From DQG towards DQG+T1+T2, one inequality at a time: the H₅⁻ ring at 1.3 Å, (6e, 5o)

The 5 protons lie in order on a regular polygon with the side 1.3 Å. H is the Coulomb Hamiltonian of 6 electrons in the 5 natural orbitals of a ¹A₁ CASSCF/cc-pVDZ solution. This finite model is defined by its integrals in double precision, and its lower bounds say nothing about the continuum.

Orbitals (C2v labels; main atomic weights):
1 (a₁): σ
2 (a₁): σ; H3/H4 1s 51%, H1 1s 39%
3 (b₂): σ; H2/H5 1s 70%, H3/H4 1s 27%
4 (a₁): σ*; H2/H5 1s 51%, H1 1s 39%
5 (b₂): σ*; H3/H4 1s 71%, H2/H5 1s 27%

The determinant Φ with occupations |22200⟩ lies at −2.6267 hartree. E is H's lowest singlet eigenvalue, in millihartree (mEh) from there, and −E will be called the correlation energy. Starting from the DQG lower bound, how much does each short violated inequality of type T1 or T2 buy?

Energy bounds are rounded outwards (lower ones down, upper ones up). The gaps and percentages that follow come from the printed numbers.

⟨H⟩ is linear in the one- and two-electron density matrices (the moments), so its minimum under conditions that every state obeys is a lower bound, here certified in interval arithmetic. The minimizing moments are called the optimum. With annihilators a, occupations n = a†a and their total N, ⟨B†B⟩ ≥ 0 for any linear combination B of monomials aa (D), a†a† (Q) or a†a (G). For aaa (T1) or a†aa (T2), the three-electron terms cancel in ⟨B†B + BB†⟩ ≥ 0. The moments are spin-invariant, and obey the sum rules ⟨X(N − 6)⟩ = ⟨XS_z⟩ = 0 for X = 1 or a†a.

Full CI (28 ¹A₁ functions) gives a state Ψ with the leading weights |22200⟩ 0.942, |21111⟩ 0.011, |12111⟩ 0.0072, |20220⟩ 0.0069, |22020⟩ 0.0069, |22002⟩ 0.0069 and occupations 1.978, 1.953, 1.953, 0.058, 0.058. Ψ proves E ≤ −55.0965 and is numerically exact, so a lower bound's gap to that is its own slack. DQG gives E ≥ −58.53, a gap of 6.2% of the correlation energy, and DQG+T1+T2 gives E ≥ −55.1633 (0.12%, in 0.1 s). Each step below finds a few monomials that expose a violation in the last optimum, imposes the condition on all their combinations (a small block of its matrix), and minimizes again. Progress is given as a share of the way from DQG to DQG+T1+T2. Moments are uncertified, and those of the DQG optimum include the occupations 1.974, 1.946, 1.946, 0.067, 0.067.

Step 1. The optimum violates T1 on orbitals 1, 2, 3 [σ] and 4, 5 [σ*]. Take B₁ = a₃↑a₂↑a₁↓, B₂ = a₃↓a₂↑a₁↑, B₃ = a₅↓a₄↑a₂↑ and B₄ = a₅↑a₄↓a₂↑ (braces are anticommutators).
rounded mean of | Ψ | DQG
{B₁†, B₁} = n₁↓n₂↑n₃↑ + (1−n₁↓)(1−n₂↑)(1−n₃↑) = 1 − n₁↓ − n₂↑ − n₃↑ + n₁↓n₂↑ + n₁↓n₃↑ + n₂↑n₃↑ | 0.9533 | 0.9506
{B₂†, B₂} = n₁↑n₂↑n₃↓ + (1−n₁↑)(1−n₂↑)(1−n₃↓) | 0.9479 | 0.9439
{B₃†, B₃} = n₂↑n₄↑n₅↓ + (1−n₂↑)(1−n₄↑)(1−n₅↓) | 0.0056 | 0.0060
{B₄†, B₄} = n₂↑n₄↓n₅↑ + (1−n₂↑)(1−n₄↓)(1−n₅↑) | 0.0056 | 0.0060
{B₁†, B₂} = [n₂↑ + (1−n₂↑)]a†₁↓a†₃↑a₃↓a₁↑ = a†₁↓a†₃↑a₃↓a₁↑ | −0.0036 | −0.0040
{B₁†, B₃} = −[n₂↑ + (1−n₂↑)]a†₁↓a†₃↑a₅↓a₄↑ = −a†₁↓a†₃↑a₅↓a₄↑ | −0.0416 | −0.0460
{B₁†, B₄} = −[n₂↑ + (1−n₂↑)]a†₁↓a†₃↑a₅↑a₄↓ = −a†₁↓a†₃↑a₅↑a₄↓ | 0.0416 | 0.0460
{B₂†, B₃} = −[n₂↑ + (1−n₂↑)]a†₁↑a†₃↓a₅↓a₄↑ = −a†₁↑a†₃↓a₅↓a₄↑ | 0.0416 | 0.0460
{B₂†, B₄} = −[n₂↑ + (1−n₂↑)]a†₁↑a†₃↓a₅↑a₄↓ = −a†₁↑a†₃↓a₅↑a₄↓ | −0.0416 | −0.0460
{B₃†, B₄} = [n₂↑ + (1−n₂↑)]a†₄↑a†₅↓a₅↑a₄↓ = a†₄↑a†₅↓a₅↑a₄↓ | −0.0018 | −0.0010
For B = B₁ − B₂ + 8B₃ − 8B₄, the last column gives ⟨B†B + BB†⟩ = 0.9506 + 0.9439 + 64×0.0060 + 64×0.0060 + 2×0.0040 − 16×0.0460 − 16×0.0460 − 16×0.0460 − 16×0.0460 + 128×0.0010 = −0.1455, against 0.1932 in Ψ. Then E ≥ −58.48, up by 0.05, and 1.5% of the way.

Step 2. The optimum violates T1 on orbitals 1, 2, 3 [σ] and 4, 5 [σ*]. Take B₁ = a₃↑a₂↑a₁↓, B₂ = a₃↑a₂↓a₁↑, B₃ = a₅↓a₅↑a₃↑ and B₄ = a₄↓a₄↑a₃↑.
rounded mean of | Ψ | after step 1
{B₁†, B₁} = n₁↓n₂↑n₃↑ + (1−n₁↓)(1−n₂↑)(1−n₃↑) = 1 − n₁↓ − n₂↑ − n₃↑ + n₁↓n₂↑ + n₁↓n₃↑ + n₂↑n₃↑ | 0.9533 | 0.9505
{B₂†, B₂} = n₁↑n₂↓n₃↑ + (1−n₁↑)(1−n₂↓)(1−n₃↑) | 0.9479 | 0.9444
{B₃†, B₃} = n₃↑n₅↑n₅↓ + (1−n₃↑)(1−n₅↑)(1−n₅↓) | 0.0194 | 0.0180
{B₄†, B₄} = n₃↑n₄↑n₄↓ + (1−n₃↑)(1−n₄↑)(1−n₄↓) | 0.0194 | 0.0177
{B₁†, B₂} = [n₃↑ + (1−n₃↑)]a†₁↓a†₂↑a₂↓a₁↑ = a†₁↓a†₂↑a₂↓a₁↑ | −0.0036 | −0.0044
{B₁†, B₃} = [n₃↑ + (1−n₃↑)]a†₁↓a†₂↑a₅↓a₅↑ = a†₁↓a†₂↑a₅↓a₅↑ | −0.0416 | −0.0464
{B₁†, B₄} = [n₃↑ + (1−n₃↑)]a†₁↓a†₂↑a₄↓a₄↑ = a†₁↓a†₂↑a₄↓a₄↑ | 0.0416 | 0.0464
{B₂†, B₃} = [n₃↑ + (1−n₃↑)]a†₁↑a†₂↓a₅↓a₅↑ = a†₁↑a†₂↓a₅↓a₅↑ | 0.0416 | 0.0464
{B₂†, B₄} = [n₃↑ + (1−n₃↑)]a†₁↑a†₂↓a₄↓a₄↑ = a†₁↑a†₂↓a₄↓a₄↑ | −0.0416 | −0.0464
{B₃†, B₄} = [n₃↑ + (1−n₃↑)]a†₅↑a†₅↓a₄↓a₄↑ = a†₅↑a†₅↓a₄↓a₄↑ | 0.0121 | 0.0123
For B = B₁ − B₂ + 8B₃ − 8B₄, the last column gives ⟨B†B + BB†⟩ = 0.9505 + 0.9444 + 64×0.0180 + 64×0.0177 + 2×0.0044 − 16×0.0464 − 16×0.0464 − 16×0.0464 − 16×0.0464 − 128×0.0123 = −0.3555, against 0.1804 in Ψ. Then E ≥ −58.16, up by 0.32, and 11% of the way.

Step 3. The optimum violates T2 on orbitals 2, 3 [σ] and 4, 5 [σ*]. Take B₁ = a†₄↓a₅↑a₃↑, B₂ = a†₃↓a₅↑a₂↑, B₃ = a†₅↓a₅↑a₄↑ and B₄ = a†₅↓a₅↑a₂↑.
rounded mean of | Ψ | after step 2
{B₁†, B₁} = n₃↑(1−n₄↓)n₅↑ + (1−n₃↑)n₄↓(1−n₅↑) = n₄↓ − n₃↑n₄↓ + n₃↑n₅↑ − n₄↓n₅↑ | 0.01929 | 0.01865
{B₂†, B₂} = n₂↑(1−n₃↓)n₅↑ + (1−n₂↑)n₃↓(1−n₅↑) | 0.01751 | 0.01841
{B₃†, B₃} = n₄↑n₅↑(1−n₅↓) + (1−n₄↑)(1−n₅↑)n₅↓ | 0.00736 | 0.00853
{B₄†, B₄} = n₂↑n₅↑(1−n₅↓) + (1−n₂↑)(1−n₅↑)n₅↓ | 0.00545 | 0.00563
{B₁†, B₂} = −[n₅↑ + (1−n₅↑)]a†₃↑a†₃↓a₄↓a₂↑ = −a†₃↑a†₃↓a₄↓a₂↑ | 0.00007 | −0.00046
{B₁†, B₃} = −[n₅↑ + (1−n₅↑)]a†₃↑a†₅↓a₄↓a₄↑ = −a†₃↑a†₅↓a₄↓a₄↑ | 0.00007 | −0.00183
{B₁†, B₄} = −[n₅↑ + (1−n₅↑)]a†₃↑a†₅↓a₄↓a₂↑ = −a†₃↑a†₅↓a₄↓a₂↑ | −0.00683 | −0.00657
{B₂†, B₃} = [n₅↑ + (1−n₅↑)]a†₂↑a†₅↓a₄↑a₃↓ = a†₂↑a†₅↓a₄↑a₃↓ | 0.01007 | 0.01108
{B₂†, B₄} = −[n₂↑n₅↑ − (1−n₂↑)(1−n₅↑)]a†₅↓a₃↓ = (1 − n₂↑ − n₅↑)a†₅↓a₃↓ | −0.00014 | 0.00228
{B₃†, B₄} = [n₅↑(1−n₅↓) − (1−n₅↑)n₅↓]a†₄↑a₂↑ = (n₅↑ − n₅↓)a†₄↑a₂↑ | 0.00007 | −0.00182
For B = B₁ − B₂ + 2B₃ + 2B₄, the last column gives ⟨B†B + BB†⟩ = 0.01865 + 0.01841 + 4×0.00853 + 4×0.00563 + 2×0.00046 − 4×0.00183 − 4×0.00657 − 4×0.01108 − 4×0.00228 − 8×0.00182 = −0.00698, against 0.02170 in Ψ. Then E ≥ −58.10, up by 0.06, and 13% of the way.

Step 4. The optimum violates T2 on orbitals 1, 2, 3 [σ] and 4 [σ*]. Take B₁ = a†₁↓a₄↑a₂↑, B₂ = a†₄↓a₄↑a₂↑, B₃ = a†₃↓a₄↑a₃↑ and B₄ = a†₂↓a₄↑a₂↑.
rounded mean of | Ψ | after step 3
{B₁†, B₁} = (1−n₁↓)n₂↑n₄↑ + n₁↓(1−n₂↑)(1−n₄↑) = n₁↓ − n₁↓n₂↑ − n₁↓n₄↑ + n₂↑n₄↑ | 0.0116 | 0.0122
{B₂†, B₂} = n₂↑n₄↑(1−n₄↓) + (1−n₂↑)(1−n₄↑)n₄↓ | 0.0054 | 0.0055
{B₃†, B₃} = n₃↑(1−n₃↓)n₄↑ + (1−n₃↑)n₃↓(1−n₄↑) | 0.0054 | 0.0053
{B₄†, B₄} = n₂↑(1−n₂↓)n₄↑ + (1−n₂↑)n₂↓(1−n₄↑) | 0.0054 | 0.0049
{B₁†, B₂} = −[n₂↑n₄↑ − (1−n₂↑)(1−n₄↑)]a†₄↓a₁↓ = (1 − n₂↑ − n₄↑)a†₄↓a₁↓ | −0.0001 | −0.0008
{B₁†, B₃} = [n₄↑ + (1−n₄↑)]a†₂↑a†₃↓a₃↑a₁↓ = a†₂↑a†₃↓a₃↑a₁↓ | 0.0000 | 0.0000
{B₁†, B₄} = −[n₂↑n₄↑ − (1−n₂↑)(1−n₄↑)]a†₂↓a₁↓ = (1 − n₂↑ − n₄↑)a†₂↓a₁↓ | 0.0067 | 0.0069
{B₂†, B₃} = −[n₄↑ + (1−n₄↑)]a†₂↑a†₃↓a₄↓a₃↑ = −a†₂↑a†₃↓a₄↓a₃↑ | 0.0001 | −0.0004
{B₂†, B₄} = −[n₂↑n₄↑ − (1−n₂↑)(1−n₄↑)]a†₂↓a₄↓ = (1 − n₂↑ − n₄↑)a†₂↓a₄↓ | −0.0001 | 0.0020
{B₃†, B₄} = [n₄↑ + (1−n₄↑)]a†₂↓a†₃↑a₃↓a₂↑ = a†₂↓a†₃↑a₃↓a₂↑ | 0.0018 | 0.0026
For B = B₁ + B₂ + B₃ − 2B₄, the last column gives ⟨B†B + BB†⟩ = 0.0122 + 0.0055 + 0.0053 + 4×0.0049 − 2×0.0008 + 2×0.0000 − 4×0.0069 − 2×0.0004 − 4×0.0020 − 4×0.0026 = −0.0058, against 0.0104 in Ψ. Then E ≥ −58.09, up by 0.01, and 13% of the way.

Step 5. The optimum violates T2 on orbitals 2, 3 [σ] and 4, 5 [σ*]. Take B₁ = a†₅↓a₄↑a₂↑, B₂ = a†₂↓a₄↑a₃↑, B₃ = a†₄↓a₅↑a₄↑ and B₄ = a†₄↓a₄↑a₃↑.
rounded mean of | Ψ | after step 4
{B₁†, B₁} = n₂↑n₄↑(1−n₅↓) + (1−n₂↑)(1−n₄↑)n₅↓ = n₅↓ + n₂↑n₄↑ − n₂↑n₅↓ − n₄↑n₅↓ | 0.01929 | 0.01882
{B₂†, B₂} = (1−n₂↓)n₃↑n₄↑ + n₂↓(1−n₃↑)(1−n₄↑) | 0.01751 | 0.01807
{B₃†, B₃} = n₄↑(1−n₄↓)n₅↑ + (1−n₄↑)n₄↓(1−n₅↑) | 0.00736 | 0.00845
{B₄†, B₄} = n₃↑n₄↑(1−n₄↓) + (1−n₃↑)(1−n₄↑)n₄↓ | 0.00545 | 0.00586
{B₁†, B₂} = −[n₄↑ + (1−n₄↑)]a†₂↑a†₂↓a₅↓a₃↑ = −a†₂↑a†₂↓a₅↓a₃↑ | −0.00007 | 0.00028
{B₁†, B₃} = [n₄↑ + (1−n₄↑)]a†₂↑a†₄↓a₅↓a₅↑ = a†₂↑a†₄↓a₅↓a₅↑ | −0.00007 | 0.00184
{B₁†, B₄} = −[n₄↑ + (1−n₄↑)]a†₂↑a†₄↓a₅↓a₃↑ = −a†₂↑a†₄↓a₅↓a₃↑ | −0.00683 | −0.00692
{B₂†, B₃} = −[n₄↑ + (1−n₄↑)]a†₃↑a†₄↓a₅↑a₂↓ = −a†₃↑a†₄↓a₅↑a₂↓ | −0.01007 | −0.01102
{B₂†, B₄} = −[n₃↑n₄↑ − (1−n₃↑)(1−n₄↑)]a†₄↓a₂↓ = (1 − n₃↑ − n₄↑)a†₄↓a₂↓ | 0.00000 | 0.00154
{B₃†, B₄} = −[n₄↑(1−n₄↓) − (1−n₄↑)n₄↓]a†₅↑a₃↑ = −(n₄↑ − n₄↓)a†₅↑a₃↑ | −0.00007 | 0.00174
For B = B₁ − B₂ − 2B₃ + 2B₄, the last column gives ⟨B†B + BB†⟩ = 0.01882 + 0.01807 + 4×0.00845 + 4×0.00586 − 2×0.00028 − 4×0.00184 − 4×0.00692 − 4×0.01102 − 4×0.00154 − 8×0.00174 = −0.00563, against 0.02142 in Ψ. Then E ≥ −58.06, up by 0.03, and 14% of the way.

Step 6. The optimum violates T2 on orbitals 2, 3 [σ] and 4, 5 [σ*]. Take B₁ = a†₅↓a₄↑a₂↑, B₂ = a†₃↓a₄↑a₂↑, B₃ = a†₄↓a₅↑a₄↑ and B₄ = a†₄↓a₄↑a₃↑.
rounded mean of | Ψ | after step 5
{B₁†, B₁} = n₂↑n₄↑(1−n₅↓) + (1−n₂↑)(1−n₄↑)n₅↓ = n₅↓ + n₂↑n₄↑ − n₂↑n₅↓ − n₄↑n₅↓ | 0.01929 | 0.01915
{B₂†, B₂} = n₂↑(1−n₃↓)n₄↑ + (1−n₂↑)n₃↓(1−n₄↑) | 0.01751 | 0.01877
{B₃†, B₃} = n₄↑(1−n₄↓)n₅↑ + (1−n₄↑)n₄↓(1−n₅↑) | 0.00736 | 0.00877
{B₄†, B₄} = n₃↑n₄↑(1−n₄↓) + (1−n₃↑)(1−n₄↑)n₄↓ | 0.00545 | 0.00650
{B₁†, B₂} = −[n₂↑n₄↑ − (1−n₂↑)(1−n₄↑)]a†₃↓a₅↓ = (1 − n₂↑ − n₄↑)a†₃↓a₅↓ | 0.00000 | −0.00139
{B₁†, B₃} = [n₄↑ + (1−n₄↑)]a†₂↑a†₄↓a₅↓a₅↑ = a†₂↑a†₄↓a₅↓a₅↑ | −0.00007 | 0.00144
{B₁†, B₄} = −[n₄↑ + (1−n₄↑)]a†₂↑a†₄↓a₅↓a₃↑ = −a†₂↑a†₄↓a₅↓a₃↑ | −0.00683 | −0.00703
{B₂†, B₃} = −[n₄↑ + (1−n₄↑)]a†₂↑a†₄↓a₅↑a₃↓ = −a†₂↑a†₄↓a₅↑a₃↓ | 0.01007 | 0.01148
{B₂†, B₄} = −[n₄↑ + (1−n₄↑)]a†₂↑a†₄↓a₃↓a₃↑ = −a†₂↑a†₄↓a₃↓a₃↑ | 0.00007 | −0.00064
{B₃†, B₄} = −[n₄↑(1−n₄↓) − (1−n₄↑)n₄↓]a†₅↑a₃↑ = −(n₄↑ − n₄↓)a†₅↑a₃↑ | −0.00007 | 0.00155
For B = B₁ + 2B₂ − 3B₃ + 2B₄, the last column gives ⟨B†B + BB†⟩ = 0.01915 + 4×0.01877 + 9×0.00877 + 4×0.00650 − 4×0.00139 − 6×0.00144 − 4×0.00703 − 12×0.01148 − 8×0.00064 − 12×0.00155 = −0.00464, against 0.03103 in Ψ. Then E ≥ −58.05, up by 0.01, and 14% of the way.

Step 7. The optimum violates T2 on orbitals 2, 3 [σ] and 4, 5 [σ*]. Take B₁ = a†₄↓a₅↑a₂↑, B₂ = a†₂↓a₄↑a₃↑, B₃ = a†₄↓a₅↑a₄↑ and B₄ = a†₅↓a₅↑a₃↑, with {B₁†, B₂} = 0.
rounded mean of | Ψ | after step 6
{B₁†, B₁} = n₂↑(1−n₄↓)n₅↑ + (1−n₂↑)n₄↓(1−n₅↑) = n₄↓ − n₂↑n₄↓ + n₂↑n₅↑ − n₄↓n₅↑ | 0.01929 | 0.01915
{B₂†, B₂} = (1−n₂↓)n₃↑n₄↑ + n₂↓(1−n₃↑)(1−n₄↑) | 0.01751 | 0.01852
{B₃†, B₃} = n₄↑(1−n₄↓)n₅↑ + (1−n₄↑)n₄↓(1−n₅↑) | 0.00736 | 0.00884
{B₄†, B₄} = n₃↑n₅↑(1−n₅↓) + (1−n₃↑)(1−n₅↑)n₅↓ | 0.00545 | 0.00618
{B₁†, B₃} = [(1−n₄↓)n₅↑ − n₄↓(1−n₅↑)]a†₂↑a₄↑ = −(n₄↓ − n₅↑)a†₂↑a₄↑ | −0.00007 | 0.00200
{B₁†, B₄} = −[n₅↑ + (1−n₅↑)]a†₂↑a†₅↓a₄↓a₃↑ = −a†₂↑a†₅↓a₄↓a₃↑ | 0.00683 | 0.00709
{B₂†, B₃} = −[n₄↑ + (1−n₄↑)]a†₃↑a†₄↓a₅↑a₂↓ = −a†₃↑a†₄↓a₅↑a₂↓ | −0.01007 | −0.01110
{B₂†, B₄} = [n₃↑ + (1−n₃↑)]a†₄↑a†₅↓a₅↑a₂↓ = a†₄↑a†₅↓a₅↑a₂↓ | 0.00007 | −0.00133
{B₃†, B₄} = −[n₅↑ + (1−n₅↑)]a†₄↑a†₅↓a₄↓a₃↑ = −a†₄↑a†₅↓a₄↓a₃↑ | 0.00007 | −0.00138
For B = B₁ − 2B₂ − 3B₃ − 2B₄, the last column gives ⟨B†B + BB†⟩ = 0.01915 + 4×0.01852 + 9×0.00884 + 4×0.00618 − 6×0.00200 − 4×0.00709 − 12×0.01110 − 8×0.00133 − 12×0.00138 = −0.00325, against 0.03103 in Ψ. Then E ≥ −58.05, with no visible gain.

Step 8. The optimum violates T2 on orbitals 1, 2, 3 [σ] and 4, 5 [σ*]. Take B₁ = a†₂↓a₃↑a₁↑, B₂ = a†₅↓a₄↑a₂↑, B₃ = a†₁↓a₃↑a₂↑ and B₄ = a†₅↓a₅↑a₃↑, with {B₁†, B₂} = 0.
rounded mean of | Ψ | after step 7
{B₁†, B₁} = n₁↑(1−n₂↓)n₃↑ + (1−n₁↑)n₂↓(1−n₃↑) = n₂↓ − n₁↑n₂↓ + n₁↑n₃↑ − n₂↓n₃↑ | 0.017580 | 0.019316
{B₂†, B₂} = n₂↑n₄↑(1−n₅↓) + (1−n₂↑)(1−n₄↑)n₅↓ | 0.019294 | 0.019111
{B₃†, B₃} = (1−n₁↓)n₂↑n₃↑ + n₁↓(1−n₂↑)(1−n₃↑) | 0.007958 | 0.009102
{B₄†, B₄} = n₃↑n₅↑(1−n₅↓) + (1−n₃↑)(1−n₅↑)n₅↓ | 0.005448 | 0.006165
{B₁†, B₃} = −[n₃↑ + (1−n₃↑)]a†₁↑a†₁↓a₂↓a₂↑ = −a†₁↑a†₁↓a₂↓a₂↑ | −0.007451 | −0.007772
{B₁†, B₄} = −[n₃↑ + (1−n₃↑)]a†₁↑a†₅↓a₅↑a₂↓ = −a†₁↑a†₅↓a₅↑a₂↓ | 0.002574 | 0.003159
{B₂†, B₃} = [n₂↑ + (1−n₂↑)]a†₁↓a†₄↑a₅↓a₃↑ = a†₁↓a†₄↑a₅↓a₃↑ | 0.002574 | 0.003182
{B₂†, B₄} = [(1−n₅↓) + n₅↓]a†₂↑a†₄↑a₅↑a₃↑ = a†₂↑a†₄↑a₅↑a₃↑ | −0.003236 | −0.004329
{B₃†, B₄} = −[n₃↑ + (1−n₃↑)]a†₂↑a†₅↓a₅↑a₁↓ = −a†₂↑a†₅↓a₅↑a₁↓ | 0.002574 | 0.003159
For B = 3B₁ − 2B₂ + 5B₃ − 5B₄, the last column gives ⟨B†B + BB†⟩ = 9×0.019316 + 4×0.019111 + 25×0.009102 + 25×0.006165 − 30×0.007772 − 30×0.003159 − 20×0.003182 − 20×0.004329 − 50×0.003159 = −0.004137, against 0.024896 in Ψ. Then E ≥ −58.05, with no visible gain.

Some later steps, taken in the same way:
step | type | the block's lowest eigenvalue | E ≥ | of the way | gap over −E
10 | T2 | −0.000027 | −58.05 | 14% | 5.4%

At step 10, withdrawing the block of step 1, 2, 3, 4, 5, 6, 7 or 8 would cost 0.27, 0.38, 0.01, under 0.01, under 0.01, under 0.01, under 0.01 or under 0.01 mEh. After step 10 the search finds nothing more to add. After step 10, the whole matrices still have an eigenvalue of −0.0040 in T1 and −0.0054 in T2.